Sturmian bounds for H₇⁶⁺ as a piece of the triangular lattice

Nuclei 1–7, each of charge 1, are fixed in the xy plane at (0,1), (1,0), (2,1), (3,2), (4,1), (5,0) and (6,1), with x in units of 0.5 and y in units of 0.5√3. An electron in ℝ³, at distances r₁, …, r₇ from them, has H = −½Δ − 1/r₁ − … − 1/r₇ in atomic units. We enclose its ground energy E.

Bounds are rounded outwards (lower ones down, upper ones up), and the ratios Mv/v up for E's lower bound and down for its upper one. Gaps and percentages of −E come from the printed bounds.

The point group C₂v makes the sites within {1,7}, {2,6} and {3,5} equivalent. The table gives the distances Rᵢⱼ, the potential of the other charges Zⱼ, and ⟨H⟩ (rounded up) in each nucleus's own 1s orbital. Distances, overlaps and matrices are shown rounded, but used unrounded.
site | to 1 | to 2 | to 3 | to 4 | to 5 | to 6 | to 7 | Σ Zⱼ/Rᵢⱼ | 1s energy
1 | 0 | 1 | 1 | 1.73 | 2 | 2.65 | 3 | 3.79 | −3.66
2 | 1 | 0 | 1 | 2 | 1.73 | 2 | 2.65 | 3.96 | −3.80
3 | 1 | 1 | 0 | 1 | 1 | 1.73 | 2 | 5.08 | −4.41
4 | 1.73 | 2 | 1 | 0 | 1 | 2 | 1.73 | 4.15 | −3.95
Site 3 gives E ≤ −4.41, and merging all 7 units of charge gives E ≥ −24.5.

In the inner product of −½Δ + k²/2, k/rᵢ = Σₙ Pᵢₙ/n, where Pᵢₙ projects on the n² Sturmians of shell n about site i (hydrogen orbitals, all with exponent k). So H ≥ −k²/2 exactly when K = Σ ZᵢPᵢₙ/n is at most k (Birman–Schwinger). Past shell N, replacing 1/n by 1/(N+1) raises K and gives a lower bound on E, while replacing it by 0 gives an upper bound. As Σₙ Pᵢₙ = 1, either leaves a finite matrix.

For N = 1, K ≤ 3.5 + ½Σ ZᵢPᵢ₁, and that sum's nonzero eigenvalues are those of Mᵢⱼ = S(Rᵢⱼ)Zⱼ, with the overlap S(R) = (1+kR)e^(−kR). For a positive v, the top one lies between the least and greatest (Mv)ᵢ/vᵢ (Collatz–Wielandt). At k = 4.2, S(1) = 0.078, S(1.73) = 0.0057, S(2) = 0.0021 and the rest are under 0.0005. Here are M, with its columns summed over equivalent sites, and a v:
M | 1,7 | 2,6 | 3,5 | 4 | v | Mv/v
1 | 1.000 | 0.078 | 0.080 | 0.006 | 1 | 1.165
2 | 0.078 | 1.002 | 0.084 | 0.002 | 1 | 1.167
3 | 0.080 | 0.084 | 1.078 | 0.078 | 1 | 1.320
4 | 0.011 | 0.004 | 0.156 | 1 | 1 | 1.172
So K ≤ 3.5 + 1.320/2 ≤ 4.2, and E ≥ −8.82.
For the upper bound, K ≥ Σ ZᵢPᵢ₁. At k = 2.15, S(1) = 0.367, S(1.73) = 0.114, S(2) = 0.072, S(2.65) = 0.023 and S(3) = 0.012. Here are M, with its columns summed over equivalent sites, and a v:
M | 1,7 | 2,6 | 3,5 | 4 | v | Mv/v
1 | 1.012 | 0.390 | 0.439 | 0.114 | 2 | 2.173
2 | 0.390 | 1.072 | 0.481 | 0.072 | 2 | 2.254
3 | 0.439 | 0.481 | 1.367 | 0.367 | 3 | 2.224
4 | 0.228 | 0.144 | 0.734 | 1 | 2 | 2.472
So K reaches 2.173 ≥ 2.15, and E ≤ −2.31125.

More shells, with k tuned, give these bounds in interval arithmetic. Only functions invariant under C₂v are needed, as the ground state is positive.
N | functions | tail 7/(N+1) | lower | upper | gap/(−E) | time
1 | 4 | 7/2 | −8.50 | −2.42 | 114% | 30 ms
2 | 15 | 7/3 | −5.97 | −3.73 | 42% | 20 ms
3 | 37 | 7/4 | −5.51 | −4.68 | 16% | 20 ms
4 | 73 | 7/5 | −5.40 | −5.14 | 4.9% | 20 ms
6 | 202 | 1 | −5.364 | −5.323 | 0.77% | 70 ms
8 | 430 | 7/9 | −5.358 | −5.343 | 0.28% | 0.1 s
12 | 1295 | 7/13 | −5.3544 | −5.3498 | 0.086% | 1.7 s
14 | 1988 | 7/15 | −5.3538 | −5.3507 | 0.058% | 4.3 s
From N = 8 to 14 the gap falls like N^−2.8. The upper bound passes site 3's −4.41 by N = 3. An uncertified Ritz calculation in 337 Gaussians gives −5.3526.

A cut only misprices the weight beyond it. Here, uncertified, are the N = 14 trial state's weights ⟨Pᵢₙ⟩ in percent, the Gaussians' ⟨1/rᵢ⟩ = −∂E/∂Zᵢ, and the same derivative of the N = 2 lower bound.
site | n=1 | 2 | 3 | 4 | 5 | n>5 | ⟨1/rᵢ⟩ | at N=2
1 | 5.9 | 18.8 | 30.4 | 24.8 | 12.1 | 8.0 | 0.725 | 1.07
2 | 8.0 | 22.8 | 32.9 | 23.4 | 8.5 | 4.4 | 0.795 | 1.10
3 | 39.6 | 36.9 | 17.6 | 3.8 | 1.2 | 0.9 | 1.34 | 1.60
4 | 16.6 | 37.0 | 33.5 | 9.5 | 1.8 | 1.6 | 1.01 | 1.25
So ⟨−½Δ⟩ ≈ −5.353 + 2×0.725 + 2×0.795 + 2×1.34 + 1.01 ≈ 1.4. Cutting only some sites from 8 shells to 2 drops the lower bound from −5.358 to −5.592 for {1,7} (4.4% of −E), −5.543 for {2,6} (3.5%), −5.391 for {3,5} (0.62%) and −5.390 for {4} (0.60%).

Multiplying every length by t, at N = 8, with the nuclear repulsion U ≥ 14.89/t:
t | E | gap/(−E) | E + U at least
0.25 | [−13.0005, −12.9931] | 0.057% | 46.5
0.5 | [−8.6808, −8.6717] | 0.10% | 21.0
0.75 | [−6.597, −6.585] | 0.18% | 13.2
1 | [−5.358, −5.343] | 0.28% | 9.53
1.25 | [−4.533, −4.514] | 0.42% | 7.37
1.5 | [−3.942, −3.919] | 0.59% | 5.98
2 | [−3.150, −3.117] | 1.1% | 4.29
E rises with t (Lieb–Simon), so each row's lower bound holds out to the next, starting from −24.5 at t = 0. That keeps E + U above hydrogen's −0.5 for all t ≤ 2.